Two coupled potential curves

(a) A particle on the line with two internal states has H = −d²/dx² + [[V₁, C], [C, V₂]] (ħ²/2m = 1), with V₁ = 4x² + 2x, V₂ = 9x² and C = x/2. Enclose its lowest energy E₀.
(b) As in (a), with C = 2x.

Bounds are rounded outwards (lower ones down, upper ones up). Gaps and percentages come from the rounded numbers as printed.

(a) Each channel obeys −d²/dx² ≥ W′ − W² with a W of its own. So with Uᵢ = Vᵢ + Wᵢ′ − Wᵢ², H ≥ E if U₁ > E and (U₁ − E)(U₂ − E) ≥ C² everywhere.

Take W₁ = 2x + 1/2 and W₂ = 2x, and E = 5/3. Then
  U₁ − E = 1/12
  U₂ − E = 5x² + 1/3
  (U₁ − E)(U₂ − E) − C² = x²/6 + 1/36
so E₀ ≥ 5/3 > 1.666.

Upper bound. Put exp(−a(x − bᵢ)²/2) in channel i, with overlap exp(−a(b₁ − b₂)²/4). For a = 2, b₁ = −1/4 and b₂ = 0, the channels' energies are 1 + 1 − 1/4 = 7/4 and 1 + 9/4 = 13/4, and their coupling is −e^(−1/32)/16. So E₀ ≤ 5/2 − √((3/4)² + e^(−1/16)/256) < 1.748.

So 1.666 ≤ E₀ ≤ 1.748, a gap of 4.1% of the height above the lower adiabatic curve's minimum (2.01). Numerically (uncertified) E₀ ≈ 1.7389. On the same scale the lower bound misses it by 3.6%, and the upper by 0.45%.

(b) Take W₁ = W₂ = 9x/5 + 2/5, and E = 1. Then
  U₁ − E = 19x²/25 + 14x/25 + 16/25 = (19/25)(x + 7/19)² + 51/95
  U₂ − E = 144x²/25 − 36x/25 + 16/25
  (U₁ − E)(U₂ − E) − C² = 2736x⁴/625 + 1332x³/625 − 396x²/625 − 352x/625 + 256/625 = (2736/625)(x² + 37x/152 − 1/6)² + (169/4500)(x − 36/13)² + 452x²/855
so E₀ ≥ 1.

Take W₁ = 2x + 1/2 and W₂ = 3x/2, and E = 11/10. Then
  U₁ − E = 13/20
  U₂ − E = 27x²/4 + 2/5
  (U₁ − E)(U₂ − E) − C² = 31x²/80 + 13/50
so E₀ ≥ 11/10 = 1.1.

For a = 2, b₁ = −1/4 and b₂ = 0, the channels' energies are 1 + 1 − 1/4 = 7/4 and 1 + 9/4 = 13/4, and their coupling is −e^(−1/32)/4. So E₀ ≤ 5/2 − √((3/4)² + e^(−1/16)/16) < 1.72.

So 1.10 ≤ E₀ ≤ 1.72, a gap of 30% of the height above the lower adiabatic curve's minimum (2.09). Numerically (uncertified) E₀ ≈ 1.572. On the same scale the lower bounds 1.00 and 1.10 miss it by 27% and 23%, and the upper by 7.1%.